A donor in a parabolic dot

The confinement has ω_x = 0.25, ω_y = 0.5 and ω_z = 2. In effective atomic units and without spin, H = ½p² + 0.03125x² + 0.125y² + 2z² − 1/r. Enclose E, the lowest level with odd parity under x → −x, odd parity under y → −y and even parity under z → −z, in the 3D continuum.

Bounds, including intermediate ones, are rounded outwards (lower ones down, upper ones up), and each ε up to which W ≥ 0 is proved is rounded down. Gaps and percentages come from the printed numbers.

Expanded, H = H₀ − 1/r with H₀ = ½p² + 0.03125x² + 0.125y² + 2z². Its normal modes have Ω = 0.25 along x, with one quantum of 0.25 for the odd parity; Ω = 0.5 along y, with one quantum of 0.5 for the odd parity; Ω = 2 along z. So its spectrum in the sector starts at E₀ = 2.125.

Dropping the harmonic terms leaves the Coulomb level n = 3, so E ≥ −1/18. Giving 0.105p² to the attraction puts its level n = 3 at −(1/18)/0.21. Then H₀ − 0.105p² starts at 2.125·√0.79 ≥ 1.8887. Together, E ≥ 1.6241. From above, the trial function r² e^(−λr) with nℓ, abs(m) = 3d, 2 has ⟨H⟩ = 0.5λ² − (1/3)λ + 4.9375/λ², and λ = 1.9 gives E ≤ 2.5394.

To prove E ≥ ε, show that H − ε has no negative eigenvalue. For a share t of the kinetic energy, write H − ε = [t(p² + λ²)/2 − 1/r] + W. The bracket is diagonal in the Sturmians, which are Coulomb functions with the common exponent λ and ⟨1/r⟩ = 1. Its entries are tλn − 1, with n = radial nodes + ℓ + 1, so only the first few are negative. If W ≥ 0, then W ≥ WP(PWP)⁻¹PW for any projector P (Aronszajn), and with P on a few Sturmians that leaves a finite matrix. For one function φ, with w = ⟨s, Wφ⟩ on each Sturmian s, the determinant changes sign, so that one negative eigenvalue is lifted, if ⟨φ, Wφ⟩ + Σw²/(tλn − 1) < 0. Sturmians left out of a table have w = 0.

Take t = 0.13, λ = 2.2 and ε = 1.667. Then H₀ − 0.065p² starts at 2.125·√0.87 ≥ 1.9820. That is at least ε + tλ²/2 = 1.9816, so W ≥ 0. For the single Sturmian φ with nℓ, abs(m) = 3d, 2,
  Wφ = [5.742/r − 4.087 + 0.03125x² + 0.125y² + 2z²]φ.
The table has each operator's element between s and φ at λ = 1. By scaling, w is their sum with the weights −4.087/2.2 ≈ −1.8577, 0.03125/2.2³ ≈ 0.0029348, 0.125/2.2³ ≈ 0.011739 and 2/2.2³ ≈ 0.18783, plus 5.742 for s = φ.
s (nℓ, abs(m)) | overlap | x² | y² | z² | w | tλn − 1 | w²/(tλn − 1)
3d, 2 | 3 | 18 | 18 | 6 | 1.560 | −0.142 | −17.14
4d, 2 | −√6/2 | −9√6 | −9√6 | −3√6 | 0.5715 | 0.144 | 2.268
5d, 2 | 0 | 18√21/7 | 18√21/7 | 6√21/7 | 0.9107 | 0.43 | 1.929
5g, 4 | 0 | 15 | −15 | 0 | −0.1321 | 0.43 | 0.04058
5g, 2 | 0 | −15√7/7 | −15√7/7 | 30√7/7 | 2.047 | 0.43 | 9.745
6d, 2 | 0 | −9√14/14 | −9√14/14 | −3√14/14 | −0.1859 | 0.716 | 0.04827
6g, 4 | 0 | −3√10/2 | 3√10/2 | 0 | 0.04176 | 0.716 | 0.0024
6g, 2 | 0 | 3√70/14 | 3√70/14 | −3√70/7 | −0.6472 | 0.716 | 0.5850
The last column and ⟨φ, Wφ⟩ = 1.560 add up to −0.96 < 0. That lifts the bracket's only negative entry, so E ≥ 1.667.

Now P takes all Sturmians with n ≤ N. The upper bound is Rayleigh–Ritz's in the same shells, with its own λ, and both are checked in interval arithmetic.
N | functions | λ | t | lower | upper | gap/binding | seconds, given λ
3 | 1 | 2.2 | 0.13 | 1.667 | 2.54 | 2.2 | 0.03
4 | 2 | 1.8 | 0.162 | 1.682 | 2.42 | 1.8 | 0.02
5 | 5 | 2.5 | 0.1013 | 1.697 | 1.95 | 0.63 | 0.04
7 | 14 | 3 | 0.0742 | 1.709 | 1.790 | 0.20 | 0.03
9 | 30 | 3 | 0.073 | 1.7173 | 1.744 | 0.066 | 0.04
12 | 70 | 3 | 0.0724 | 1.72082 | 1.7273 | 0.016 | 0.1
16 | 168 | 3 | 0.07226 | 1.72158 | 1.72209 | 0.0013 | 0.5
22 | 440 | 4 | 0.04444 | 1.7217152 | 1.7217250 | 2.4e-5 | 2
The binding energy obeys 0.4032750 ≤ E₀ − E ≤ 0.4032848, and relative gaps use its lower end. The earlier lower bounds fall short of the best upper one by 441% (free atom), 24% (shared kinetic energy) and 14% (one-function projection).

Keeping only the lowest angular momenta, at N = 16 and the same λ, with t searched afresh:
max ℓ | its weight in ψ at N = 22 (uncertified) | lower | upper
2 | 0.7590 | 1.666 | 2.38
4 | 0.1861 | 1.702 | 1.92
6 | 0.0425 | 1.7152 | 1.782
8 | 0.0096 | 1.7192 | 1.740
10 | 0.0021 | 1.72097 | 1.7269

At N = 16 and λ = 3, a small t leaves more Sturmians with tλn < 1, and a large t makes W ≥ 0 fail sooner:
t | 1/(tλ) | W ≥ 0 is proved up to ε = | lower
0.007 | 47.6 | 2.0860 | none found
0.02 | 16.7 | 2.0136 | none found
0.04 | 8.33 | 1.9020 | 1.703
0.07226 | 4.61 | 1.7216 | 1.72158
0.14 | 2.38 | 1.3406 | 1.340

The best Ritz function's moments (uncertified), with the first trial's in brackets, are ⟨1/r⟩ ≈ 0.429 (0.633), ⟨x²⟩ ≈ 4.45 (1.66), ⟨y²⟩ ≈ 2.68 (1.66) and ⟨z²⟩ ≈ 0.247 (0.554).

Other levels, bounded the same way:
sector | level | lower | upper | level − E ≥ | ≤
even in x, even in y, even in z | 1 | 0.23400 | 0.23409 | −1.48773 | −1.48762
even in x, even in y, odd in z | 1 | 2.60744 | 2.60745 | 0.88571 | 0.88574
odd in x, even in y, even in z | 1 | 1.10428 | 1.10431 | −0.61745 | −0.61740

Varying a factor on the confining frequencies:
factor | E₀ | binding at least | at most
0.3 | 0.6375 | 0.23314 | 0.23316
0.7 | 1.4875 | 0.34168 | 0.34171
1 | 2.125 | 0.40327 | 0.40329
1.4 | 2.975 | 0.47240 | 0.47250